The muonic ion pμμ with rounded masses: from a local energy fitted at a few configurations to a proof

Particles 1, 2 and 3 move with masses 1, 1 and 9 and charges −1, −1 and 1, and their centre of mass is at rest. The distances of 1 and 2 from 3 are a and b, and from each other u. Throughout, ∇² stands for Σ∇ᵢ²/mᵢ and ∇f·∇g for Σ∇ᵢf·∇ᵢg/mᵢ, summed over the moving particles. E is the ground-state energy. In units with ħ = 1, in which the Coulomb energy of unit charges at unit distance is 1,
  H = −∇²/2 + V, with V = −1/a − 1/b + 1/u.
A large variational calculation gives E ≈ −0.47253 (computed), and the continuum starts at −0.45. The task is to prove a lower bound without a basis set.

Use Hylleraas's coordinates s = a + b, t = a − b and u. Let p = ab, and let c = (a² + b² − u²)/(2ab) be the cosine of the angle at 3. So V = 1/u − s/p, and the configurations are |t| ≤ u ≤ s. The lowest state is unique and has no nodes, so it is a function of s, t and u that is even in t. With Δ = ∇²,
  |∇s|² = 20/9 + 2c/9, |∇t|² = 20/9 − 2c/9, |∇u|² = 2, ∇s·∇t = 0, ∇s·∇u = s(1 − c)/u, ∇t·∇u = t(1 + c)/u, Δs = 20s/(9p), Δt = −20t/(9p), Δu = 4/u.

The local energy of φ = exp(−S) is
  W = Hφ/φ = V + ΔS/2 − |∇S|²/2.
For any state ψ of this form, integration by parts gives ⟨ψ|H − W|ψ⟩ = ∫|∇ψ − ψ∇φ/φ|²/2 ≥ 0, so E ≥ inf W (Barta's inequality). Here S must be finite inside the region. It may have cusps, but no kink across a surface, which would add a delta function to W. It is easy to choose the coefficients that maximize the lowest W on a sample of configurations, but that proves nothing, since the optimum tends to push W down wherever it is not sampled. So minimize W numerically to find a counterexample, a simple configuration where W is lower, add it to the sample, and optimize again. The coefficients are rounded one at a time, optimizing the rest again. Rounding can lower W a little. The final bound is a round number just below inf W, and its gap to E comes from the printed numbers. Where W can diverge, the constraint is that its leading coefficient is not negative. Limits are for ε → 0⁺.

Take S = αs + βu + γ(ln(10 + a) + ln(10 + b)) + δt²/u + ηu²/(2 + s), for which
  ∂S/∂s = α + γ/(2(10 + a)) + γ/(2(10 + b)) − ηu²/(2 + s)²,
  ∂S/∂t = 2δt/u + γ/(2(10 + a)) − γ/(2(10 + b)),
  ∂S/∂u = β − δt²/u² + 2ηu/(2 + s),
  ΔS = −4δt²(1 + c)/u³ + 4(9β + 10δ)/(9u) + 20αs/(9p) − 40δt²/(9up) − 4δc/(9u) + 20γ/(9a(10 + a)) − 10γ/(9(10 + a)²) + 20γ/(9b(10 + b)) − 10γ/(9(10 + b)²) + 12η/(2 + s) − 4ηs(1 − c)/(2 + s)² − 20ηsu²/(9p(2 + s)²) + 40ηu²/(9(2 + s)³) + 4ηu²c/(9(2 + s)³).
The last three terms of S were picked by scanning about 60 simple ones, with constants sized from the variational wave function. That scan already optimized S over all configurations, and proved E ≥ −0.531 with
  S = 0.32s − 0.2u + 5(ln(10 + a) + ln(10 + b)) − 0.095t²/u + 0.08u²/(2 + s).
Here the coefficients are found again from a sample, and the known optimum's gap to E sets how finely to round, and when to stop.

Begin with a sample of typical configurations, drawn at random from the variational wave function and moved to the nearest points of a coarse grid:
  s = 2.8, t = 2, u = 2.4 (85° apart as seen from 3): W ≈ −2.5 + 3.241α + 0.8333β + 0.2957γ − 3.567δ + 0.3337η − (1.058α + 0.5052β + 0.09357γ − 0.3508δ + 0.2406η)² − (0.863β − 0.004056γ + 0.2724δ + 0.863η)² − (0.007057γ − 1.517δ)²
  s = 4, t = 2, u = 3 (80° apart as seen from 3): W ≈ −1 + 1.48α + 0.667β + 0.122γ − 0.605δ + 0.539η − (1.06α + 0.523β + 0.0892γ − 0.232δ + 0.257η)² − (0.853β − 0.00319γ + 0.229δ + 0.853η)² − (0.00658γ − 1.25δ)²
  s = 4.4, t = 2, u = 2.4 (40° apart as seen from 3): W ≈ −0.7292 + 1.273α + 0.8333β + 0.1014γ − 1.135δ + 0.7618η − (1.094α + 0.192β + 0.09028γ − 0.1334δ − 0.009819η)² − (0.9814β − 0.005085γ + 0.5715δ + 0.736η)² − (0.004589γ − 1.131δ)²
  s = 6, t = 1, u = 5 (112° apart as seen from 3): W ≈ −0.4857 + 0.7619α + 0.4β + 0.05247γ + 0.4001δ + 0.2997η − (1.034α + 0.7955β + 0.07968γ − 0.03182δ + 0.5904η)² − (0.6059β − 0.0003074γ + 0.01726δ + 0.7574η)² − (0.003166γ − 0.4274δ)²
  s = 8, t = 6, u = 7 (86° apart as seen from 3): W ≈ −1 + 1.27α + 0.2857β + 0.1038γ − 1.542δ − 0.06113η − (1.058α + 0.5016β + 0.0792γ − 0.3685δ + 0.1839η)² − (0.8651β − 0.008515γ + 0.2743δ + 1.211η)² − (0.01454γ − 1.554δ)²
  s = 4, t = 1, u = 2 (53° apart as seen from 3): W ≈ −0.567 + 1.19α + β + 0.0922γ + 0.348δ + 0.823η − (1.09α + 0.369β + 0.0906γ − 0.0921δ + 0.125η)² − (0.93β − 0.0015γ + 0.198δ + 0.62η)² − (0.00322γ − 0.927δ)²

Round 1. The best coefficients for the sample are about η = 0.4, δ = −0.25, γ = −7.7, β = −0.505 and α = 1.28, and the lowest W in it is then −0.467. That is above the computed E, so W must be lower somewhere else.
A counterexample is s = 2ε, t = 0, u = ε (both at 3, 60° apart as seen from 3), where
  εW → 20α/9 + 2β + 2γ/9 + 19δ/9 − 1.
With these coefficients that is −1.4, so W → −∞. Add it to the sample.

Round 2. The best coefficients for the sample are about η = 0.4, δ = −0.08, γ = 10, β = −0.489 and α = −0.033, and the lowest W in it is then −0.498.
A counterexample is s = 1/ε + ε, t = 1/ε, u = 1/ε (particle 2 at 3, particle 1 far away, in line on the same side of 3), where
  εW → 20α/9 + 2γ/9 − 40δ/9 − 20η/9 − 2.
With these coefficients that is −0.38, so W → −∞. Add it to the sample.

Round 3. The best coefficients for the sample are about η = 0.22, δ = −0.13, γ = 7.4, β = −0.31 and α = 0.12, and the lowest W in it is then −0.504.
A counterexample is s = ε, t = 0, u = ε (both at 3, in line on opposite sides of 3), where
  εW → 40α/9 + 2β + 4γ/9 + 22δ/9 − 3.
With these coefficients that is −0.12, so W → −∞. Add it to the sample.

Round 4. The best coefficients for the sample are about η = 0.25, δ = −0.13, γ = 8.6, β = −0.33 and α = 0.035, and the lowest W in it is then −0.506.
A counterexample is s = 1/ε + 0.5, t = 1/ε, u = 1/ε + 0.5 (particle 1 far away, in line on opposite sides of 3), where
  W tends to about −4 + 4.444α + 0.4283γ − 8.889δ − 4.444η − (α + β + 0.04878γ − δ + η)² − (0.05393γ − 2.211δ)².
With these coefficients that is −0.935. Add it to the sample.

Round 5. The best coefficients for the sample are about η = 0.15, δ = −0.13, γ = 6.3, β = −0.25 and α = 0.23, and the lowest W in it is then −0.515.
A counterexample is s = 2003, t = 2000, u = 2003 (in line on opposite sides of 3), where
  W ≈ −0.667 + 0.741α + 0.000999β + 0.0602γ − 1.48δ − 0.738η − (α + β + 0.0437γ − 0.997δ + η)² − (0.0478γ − 2.21δ)².
With these coefficients that is −0.668. Add it to the sample.

Round 6. The best coefficients for the sample are about η = 0.116, δ = −0.095, γ = 5.7, β = −0.265 and α = 0.28, and the lowest W in it is then −0.520.
A counterexample is s = 8.1, t = 4.6, u = 5.1 (39° apart as seen from 3), where
  W ≈ −0.5328 + 0.8099α + 0.3922β + 0.05864γ − 0.9965δ + 0.4134η − (1.095α + 0.1583β + 0.08005γ − 0.1288δ − 0.1192η)² − (0.9874β − 0.009743γ + 0.6648δ + 0.9972η)² − (0.007203γ − 1.085δ)².
With these coefficients that is −0.541. Add it to the sample.

Round 7. The best coefficients for the sample are about η = 0.1, δ = −0.095, γ = 6, β = −0.234 and α = 0.233, and the lowest W in it is then −0.521.
A counterexample is s = 1/ε + 1, t = 1/ε, u = 1/ε + 1 (particle 1 far away, in line on opposite sides of 3), where
  W tends to about −2 + 2.222α + 0.2066γ − 4.444δ − 2.222η − (α + β + 0.04762γ − δ + η)² − (0.05264γ − 2.211δ)².
With these coefficients that is −0.549. Add it to the sample.

Round 8. The best coefficients for the sample are about η = 0.088, δ = −0.1, γ = 5.8, β = −0.217 and α = 0.25, and the lowest W in it is then −0.523.
A counterexample is s = 1/ε + 2, t = 1/ε, u = 1/ε + 2 (particle 1 far away, in line on opposite sides of 3), where
  W tends to about −1 + 1.111α + 0.09642γ − 2.222δ − 1.111η − (α + β + 0.04545γ − δ + η)² − (0.05025γ − 2.211δ)².
With these coefficients that is −0.536. Add it to the sample.

Round 9. The best coefficients for the sample are about η = 0.083, δ = −0.094, γ = 5.8, β = −0.215 and α = 0.244, and the lowest W in it is then −0.523.
No configuration is much lower now. With S = 0.244s − 0.215u + 5.8(ln(10 + a) + ln(10 + b)) − 0.094t²/u + 0.083u²/(2 + s), the inequality W ≥ −0.532, with its denominators cleared, was verified rigorously for all configurations by Bernstein subdivision. That proves E ≥ −0.532, which leaves a gap of 0.059 to the computed E. This bound is worse than the −0.531 that the scan had already proved. Without rounding, the lowest W in the sample could reach −0.523 (computed). So no coefficients can give more than about that, and the rest of the gap needs more terms.